Ground-state phase diagram of the Ising model on the triangular bilayer

The infinite triangular bilayer consists of the integer points (x, y, z) with z = 0 or 1, with metric R² = x² + xy + y² + z². Each site has a spin σ = ±1, and H = Σ J σᵢσⱼ, counting each pair once, with couplings labelled by symmetry class.

class | R² | example | pairs per site
1 | 1 | (0,0,0) to (1,0,0), Δz = 0 | 3
1′ | 1 | (0,0,0) to (0,0,1), Δz = ±1 | 1/2
3 | 3 | (0,0,0) to (1,1,0) | 3
5 | 5 | (0,0,0) to (2,0,1) | 3

Bound the ground-state energy per site, E₀, for all real J₁, J₁′, J₃ and J₅.

With spatial averages C = ⟨σᵢσⱼ⟩, the energy per site is E = 3J₁C₁ + (1/2)J₁′C₁′ + 3J₃C₃ + 3J₅C₅. An inequality that holds in every state of a small cluster can be averaged over all the cluster's symmetry images. That makes it a linear constraint on these moments in any configuration, periodic or not. Below, a, b, c, … are the values on a cluster's sites, in order, and brackets give the classes of their pairs.

On the triangle a (0,0,0), b (1,0,0), c (1,1,0) [ab, bc in class 1; ac in 3], ⟨(a−b+c)²⟩ = 3 − 4C₁ + 2C₃ ≥ 1, as the sum is odd, so L₁ = 1 − 2C₁ + C₃ ≥ 0.
On the equilateral triangle a (2,0,0), b (0,1,0), c (1,2,0) [all pairs in class 3], (a+b+c)² ≥ 1 gives L₂ = 1 + 3C₃ ≥ 0.
On (0,0,0), (1,0,0), (0,1,0) [all pairs in class 1], (a+b+c)² ≥ 1 gives L₃ = 1 + 3C₁ ≥ 0.
On the parallelogram a (1,0,1), b (0,0,1), c (0,0,0), d (−1,0,0) [ab, cd in 1; bc in 1′; da in 5], one of a = b, b = c, c = d, d ≠ a must fail. Their failure rates obey 2(1 − C₁)/2 + (1 − C₁′)/2 + (1 + C₅)/2 ≥ 1, or L₄ = 2 − 2C₁ − C₁′ + C₅ ≥ 0.
On the parallelogram a (0,0,0), b (−1,0,0), c (1,0,1), d (0,0,1) [ab, cd in 1; da in 1′; bc in 5], one of a = b, b = c, c = d, d ≠ a must fail. Their failure rates obey 2(1 − C₁)/2 + (1 − C₅)/2 + (1 + C₁′)/2 ≥ 1, or L₅ = 2 − 2C₁ + C₁′ − C₅ ≥ 0.
On the tetrahedron a (0,0,0), b (0,0,1), c (0,2,0), d (2,0,1) [ab in 1′; bc, cd, da in 5], one of a = b, b ≠ c, c ≠ d, d ≠ a must fail. Their failure rates obey (1 − C₁′)/2 + 3(1 + C₅)/2 ≥ 1, or L₆ = 2 − C₁′ + 3C₅ ≥ 0.
On the tetrahedron a (0,0,1), b (0,2,0), c (2,0,1), d (0,0,0) [da in 1′; ab, bc, cd in 5], one of a = b, b = c, c = d, d ≠ a must fail. Their failure rates obey 3(1 − C₅)/2 + (1 + C₁′)/2 ≥ 1, or L₇ = 2 + C₁′ − 3C₅ ≥ 0.
On the tetrahedron a (1,0,0), b (0,2,0), c (2,0,1), d (0,0,0) [da in 1; ab in 3; bc, cd in 5], one of a = b, b = c, c = d, d ≠ a must fail. Their failure rates obey (1 − C₃)/2 + 2(1 − C₅)/2 + (1 + C₁)/2 ≥ 1, or L₈ = 2 + C₁ − C₃ − 2C₅ ≥ 0.
On the sites of L₈, one of a = b, b ≠ c, c ≠ d, d ≠ a must fail. Their failure rates obey (1 − C₃)/2 + 2(1 + C₅)/2 + (1 + C₁)/2 ≥ 1, or L₉ = 2 + C₁ − C₃ + 2C₅ ≥ 0.
On a (0,0,0), b (1,0,0), c (2,0,0), d (1,1,0), e (0,2,0), f (0,0,1), add these lines, whose means follow the arrows:
  bd − (ab + bc + cd + de) → −3C₁
  −3af → −3C₁′
  −(ad + be) → −2C₃
  2cf + ef → 3C₅
  ce − ac → 0, in a further class 4, with R² = 4
Over 2⁶ states the least sum is −5, so L₁₀ = 5 − 3C₁ − 3C₁′ − 2C₃ + 3C₅ ≥ 0.
On the sites of L₁₀, add:
  bd − (ab + bc + cd + de) → −3C₁
  3af → 3C₁′
  −(ad + be) → −2C₃
  −ef − 2cf → −3C₅
  ce − ac → 0, in class 4
Over 2⁶ states the least sum is −5, so L₁₁ = 5 − 3C₁ + 3C₁′ − 2C₃ − 3C₅ ≥ 0.
On (0,0,0), (2,0,0), (0,0,1) [ac in 1′; ab in 4; bc in 5], (b+c−a)² ≥ 1 gives 1 − C₁′ + C₅ − C₄ ≥ 0. On the centred hexagon a (1,0,0), b (2,0,0), c (0,1,0), d (1,1,0), e (2,1,0), f (0,2,0), g (1,2,0) [ab, ac, ad, bd, be, cd, cf, de, df, dg, eg, fg in 1; ae, af, bc, bg, cg, ef in 3; ag, bf, ce in 4], ⟨(a+b+c+d+e+f+g)²⟩ = 7 + 24C₁ + 12C₃ + 6C₄ ≥ 1, so 1 + 4C₁ + 2C₃ + C₄ ≥ 0. Adding these two cancels C₄ and leaves L₁₂ = 2 + 4C₁ − C₁′ + 2C₃ + C₅ ≥ 0.
On (0,0,0), (2,0,0), (0,0,1) [ac in 1′; ab in 4; bc in 5], (a−b+c)² ≥ 1 gives 1 + C₁′ − C₅ − C₄ ≥ 0. On the centred hexagon a (1,0,0), b (2,0,0), c (0,1,0), d (1,1,0), e (2,1,0), f (0,2,0), g (1,2,0) [ab, ac, ad, bd, be, cd, cf, de, df, dg, eg, fg in 1; ae, af, bc, bg, cg, ef in 3; ag, bf, ce in 4], ⟨(a+b+c+d+e+f+g)²⟩ = 7 + 24C₁ + 12C₃ + 6C₄ ≥ 1, so 1 + 4C₁ + 2C₃ + C₄ ≥ 0. Adding these two cancels C₄ and leaves L₁₃ = 2 + 4C₁ + C₁′ + 2C₃ − C₅ ≥ 0.
On a (0,0,0), b (1,0,0), c (2,0,0), d (0,2,0), e (0,0,1), f (1,0,1), g (2,0,1), add:
  2(ab + bc + ef + fg) → 8C₁
  −(ae + cg) − 2bf → −4C₁′
  −8bd → −8C₃
  −(ag + ce) − 3(de + dg) → −8C₅
  be + bg − (af + cf) → 0, in a further class 2, with R² = 2
  2eg − (ad + cd) → 0, in class 4
Over 2⁷ states the least sum is −12, so L₁₄ = 3 + 2C₁ − C₁′ − 2C₃ − 2C₅ ≥ 0.
On the sites of L₁₄, add:
  2(ab + bc + ef + fg) → 8C₁
  2bf + ae + cg → 4C₁′
  −8bd → −8C₃
  3(de + dg) + ag + ce → 8C₅
  af + cf − (be + bg) → 0, in class 2
  2eg − (ad + cd) → 0, in class 4
Over 2⁷ states the least sum is −12, so L₁₅ = 3 + 2C₁ + C₁′ − 2C₃ + 2C₅ ≥ 0.
On a (1,−1,0), b (−1,0,0), c (0,0,0), d (0,1,0), e (0,−1,1), f (0,0,1), g (1,0,1), k (−1,1,1) [ac, bc, cd, ef, fg, fk in 1; cf in 1′; ae, af, ag, be, bf, bk, ce, cg, ck, df, dg, dk in 2; ab, ad, bd, eg, ek, gk in 3; ak, bg, de in 5], ⟨(a+b−c+d−e+f−g−k)²⟩ = 8 − 12C₁ − 2C₁′ + 12C₃ − 6C₅, so L₁₆ = 4 − 6C₁ − C₁′ + 6C₃ − 3C₅ ≥ 0.
On the sites of L₁₆, ⟨(a+b−c+d+e−f+g+k)²⟩ = 8 − 12C₁ + 2C₁′ + 12C₃ + 6C₅, so L₁₇ = 4 − 6C₁ + C₁′ + 6C₃ + 3C₅ ≥ 0.

These, with the obvious 1 + C₁′ ≥ 0, 1 − C₁′ ≥ 0 and 1 − C₃ ≥ 0, enclose a polytope with 16 vertices. As E is linear, its least value at a vertex bounds E₀ from below.

vertex | k with Lₖ = 0 | C₁ | C₁′ | C₃ | C₅ | E
I | 1, 4, 5, 7, 8, 10, 11, 14, 16 | 1 | 1 | 1 | 1 | (6J₁ + J₁′ + 6J₃ + 6J₅)/2
II | 1, 4, 5, 6, 9, 10, 11, 15, 17 | 1 | −1 | 1 | −1 | (6J₁ − J₁′ + 6J₃ − 6J₅)/2
III | 2, 3, 7, 8, 12, 13, 14, 16 | −1/3 | 1 | −1/3 | 1 | (J₁′ + 6J₅ − 2J₁ − 2J₃)/2
IV | 2, 3, 6, 9, 12, 13, 15, 17 | −1/3 | −1 | −1/3 | −1 | (−2J₁ − J₁′ − 2J₃ − 6J₅)/2
V | 3, 6, 9, 10, 14 | −1/3 | 1 | 1 | −1/3 | (J₁′ + 6J₃ − 2J₁ − 2J₅)/2
VI | 3, 9, 15 | −1/3 | 1/3 | 1 | −1/3 | (J₁′ + 18J₃ − 6J₁ − 6J₅)/6
VII | 3, 8, 14 | −1/3 | −1/3 | 1 | 1/3 | (18J₃ + 6J₅ − 6J₁ − J₁′)/6
VIII | 3, 7, 8, 11, 15 | −1/3 | −1 | 1 | 1/3 | (6J₃ + 2J₅ − 2J₁ − J₁′)/2
IX | 1, 2, 4, 6, 16, 17 | 1/3 | 1 | −1/3 | −1/3 | (2J₁ + J₁′ − 2J₃ − 2J₅)/2
X | 1, 2, 5, 7, 16, 17 | 1/3 | −1 | −1/3 | 1/3 | (2J₁ − J₁′ − 2J₃ + 2J₅)/2
XI | 3, 6, 12 | −1/3 | 1 | 1/3 | −1/3 | (J₁′ + 2J₃ − 2J₁ − 2J₅)/2
XII | 3, 7, 13 | −1/3 | −1 | 1/3 | 1/3 | (2J₃ + 2J₅ − 2J₁ − J₁′)/2
XIII | 4, 6, 10 | 1/3 | 1 | 0 | −1/3 | (2J₁ + J₁′ − 2J₅)/2
XIV | 5, 7, 11 | 1/3 | −1 | 0 | 1/3 | (2J₁ − J₁′ + 2J₅)/2
XV | 2, 6, 12 | 0 | 1 | −1/3 | −1/3 | (J₁′ − 2J₃ − 2J₅)/2
XVI | 2, 7, 13 | 0 | −1 | −1/3 | 1/3 | (2J₅ − J₁′ − 2J₃)/2

Periodic structures realize these:
I: σ = +1 everywhere.
II: σ = −1 only where z ≡ 0 mod 2 (2-site cell).
III: σ = −1 only where y ≡ 0 mod 2 (4-site cell).
IV: σ = −1 only where y + z ≡ 0 mod 2 (4-site cell).
V: σ = −1 only where x − y ≡ 0 mod 3 (6-site cell).
VI: σ = −1 only at (0,0,0), (1,0,0), (0,0,1), with periods (1,1,0), (−1,2,0) (6-site cell).
VII: σ = −1 only where x − y − z ≡ 0 mod 3 (6-site cell).
VIII: σ = −1 only at (0,0,0), (0,1,0), (1,0,1), with periods (1,1,0), (−1,2,0) (6-site cell).
IX: σ = −1 only where y ≡ 0, 1 mod 4 (8-site cell).
X: σ = −1 only where y + 2z ≡ 0, 1 mod 4 (8-site cell).
XI: σ = −1 only where x − y ≡ 0, 1 mod 4 (8-site cell).
XII: σ = −1 only where x − y + 2z ≡ 0, 1 mod 4 (8-site cell).
XIII: σ = −1 only where x − y ≡ 0, 1, 2, 3 mod 8 (16-site cell).
XIV: σ = −1 only where x − y + 4z ≡ 0, 1, 2, 3 mod 8 (16-site cell).
XV: σ = −1 only where 2x − y ≡ 0, 1, 3, 6 mod 8 (16-site cell).
XVI: σ = −1 only where 2x − y + 4z ≡ 0, 1, 2, 3 mod 8 (16-site cell).

As all 16 are realized, the bound is always exact. A realized vertex is a ground state wherever no adjacent vertex (in brackets) is lower, for example:
XIV: 2J₁ + J₁′ + 3J₃ + 2J₅ ≥ 0 (I), 2J₁ + 3J₃ ≥ 4J₅ (II), 3J₃ ≥ 2J₁ (VIII), J₃ ≤ 0 (X).
XV: 4J₅ ≥ J₁ (III), J₁ + J₁′ + 2J₅ ≤ 0 (IV), J₁ ≥ 0 (IX), 2J₃ ≥ J₁ (XI).
XVI: J₁′ + 2J₅ ≥ J₁ (III), J₁ + 4J₅ ≤ 0 (IV), J₁ ≥ 0 (X), 2J₃ ≥ J₁ (XII).

The last table starts from the box in which each moment has its own range, and admits the Lₖ by cluster size. It counts the region's vertices and those that a structure realizes. The searches whose results were kept took 1 s.

inequalities | vertices | realized | relative volume
none | 16 | 2 | 6.08
up to 3 sites | 16 | 4 | 2.03
up to 4 sites | 16 | 8 | 1.20
up to 6 sites | 16 | 10 | 1.14
up to 7 sites | 18 | 16 | 1.08
up to 8 sites | 16 | 16 | 1.00